Certified bond orders and charges of a six-site cluster with 10 bonds in the Hubbard model

The six sites have one orbital each, and the 10 bonds are 1–2–3–4–5–6, 1–5, 2–4, 2–5, 2–6 and 4–6. The Hamiltonian is H = −t Σ hᵢⱼ + U Σ nᵢ↑nᵢ↓, where hᵢⱼ = Σσ (c†ᵢσ cⱼσ + h.c.) hops along a bond. Here t = 1 and U = 8, so energies are in units of t.

Consider the lowest state of this finite lattice model with six electrons and total spin S = Sᶻ = 0, or the equal mixture if there are several. We bound its expectation values of 12 local operators X, such as h₁₅, n₂, n₆↑n₆↓ and S₁·S₅. A bond's order is ⟨hᵢⱼ⟩/2.

Bounds are rounded outwards (lower ones down, upper ones up, after a tiny safety margin that can shift even round values). Ratios and percentages come from the printed numbers.

The one-electron levels are −3.593, −0.618, −0.159, 1, 1.618 and 1.752, so six free electrons close a shell below a gap of 1.159. Site by site, the frontier orbitals are (0.50, 0.26, 0.50, −0.18, −0.18, −0.61) at −0.159 and (0, 0.50, 0, −0.50, −0.50, 0.50) at 1. A Lanczos vector of spin 0 over 400 determinants shows that the lowest singlet has ⟨H⟩ ≤ −2.3325, against −1.7517 for the best determinant found, a correlation energy of 0.5808. So that singlet's ⟨X⟩ lies between the least and greatest values over all moments that obey its ceiling on ⟨H⟩, make ⟨A†B⟩ a positive semidefinite matrix, and have ⟨A†Z⟩ = 0 for Z = Σnᵢ − 6 and the total Sᶻ and S⁺. They are also invariant under spin rotations and the symmetry (1↔3, 4↔5). A and B run over 1, cᵢσ, nᵢ, nᵢ↑nᵢ↓, cᵢ↑cᵢ↓ and the spins Sᵢ and the families below, together with adjoints, spin-rotated images and i ↔ j.

level | added | moments | ⟨H⟩ ≥ | room under the ceiling | room/correlation energy | seconds for all X
1 | nᵢ↓cᵢ↑ on the 6 sites | 94 | −3.5831 | 1.2506 | 215% | 0.6
2 | Sᶻᵢcⱼ↑ + S⁻ᵢcⱼ↓ on the 10 bonds; Sᶻᵢcₖ↑ + S⁻ᵢcₖ↓ on the 5 pairs i, k two bonds apart | 342 | −2.4517 | 0.1192 | 21% | 2.8
3 | nᵢcⱼ↑ on the 10 bonds; c†c and cc on all 15 pairs (the D, Q and G conditions); Sᵢ×Sⱼ on the 10 bonds; Sᶻᵢ(nⱼ↓ − ½)cⱼ↑ + S⁻ᵢ(nⱼ↑ − ½)cⱼ↓ on the 10 bonds | 998 | −2.3686 | 0.0361 | 6.2% | 92
4 | stationarity conditions, ⟨[H, A†B]⟩ = 0, true of any eigenstate, for A and B of the form cᵢ↑ or nᵢ↓cᵢ↑ | 1005 | −2.3675 | 0.0350 | 6.0% | 82

Each end of each interval on ⟨X⟩ has its own verified certificate.

X | free electrons | level 1 | level 2 | level 3 | level 4 | symmetry-averaged trial state
h₁₂ | 1.078 | [−0.32, 1.30] | [0.26, 0.90] | [0.372, 0.734] | [0.407, 0.672] | 0.537
h₁₅ | 1.042 | [−0.30, 1.48] | [0.35, 0.98] | [0.508, 0.855] | [0.568, 0.781] | 0.697
h₂₄ | 0.773 | [−0.36, 1.18] | [0.01, 0.50] | [0.045, 0.251] | [0.064, 0.235] | 0.098
h₂₆ | 0.208 | [−0.80, 1.59] | [−0.12, 0.87] | [0.121, 0.687] | [0.156, 0.612] | 0.418
h₄₅ | 0.416 | [−0.79, 1.59] | [−0.04, 0.73] | [0.070, 0.454] | [0.086, 0.415] | 0.210
h₁₅ − h₂₄ | 0.269 | [−1.06, 1.39] | [0.00, 0.87] | [0.320, 0.760] | [0.366, 0.686] | 0.599
n₂ | 0.669 | [0.63, 1.28] | [0.927, 1.105] | [0.9838, 1.0641] | [1.0109, 1.0344] | 1.0255
n₆ | 1.061 | [0.67, 1.30] | [0.892, 1.060] | [0.9319, 1.0126] | [0.9599, 0.9896] | 0.9733
n₂↑n₂↓ | 0.112 | [−0.01, 0.30] | [0.019, 0.130] | [0.0340, 0.0923] | [0.0534, 0.0711] | 0.0581
n₆↑n₆↓ | 0.282 | [−0.01, 0.31] | [0.004, 0.089] | [0.0136, 0.0536] | [0.0261, 0.0404] | 0.0285
S₁·S₅ | −0.102 | [−0.75, 0.75] | [−0.65, −0.10] | [−0.595, −0.339] | [−0.591, −0.343] | −0.503
S₂·S₄ | −0.056 | [−0.74, 0.74] | [−0.14, 0.21] | [0.046, 0.197] | [0.050, 0.195] | 0.165

Level 2 proves that the interaction lowers ⟨n₆↑n₆↓⟩. Level 3 proves that ⟨h₁₅⟩ > ⟨h₂₄⟩ and that the interaction lowers ⟨S₁·S₅⟩. Subtracting level 4's intervals of h₁₅ and h₂₄ would give [0.333, 0.717], 1.20 times as wide as bounding the difference itself. Stationarity narrows the intervals by 3% for S₁·S₅ up to 71% for n₂.

A worse trial state raises the ceiling. At level 3 the interval for h₂₄ then grows like this:

ceiling raised by | room | interval | width/√room
0 | 0.0361 | [0.045, 0.251] | 1.1
0.04 | 0.0761 | [0.018, 0.332] | 1.1
0.1 | 0.1361 | [−0.010, 0.430] | 1.2
0.5 | 0.5361 | [−0.141, 0.854] | 1.4

From the first row to the third, the width goes as the room to the power 0.57.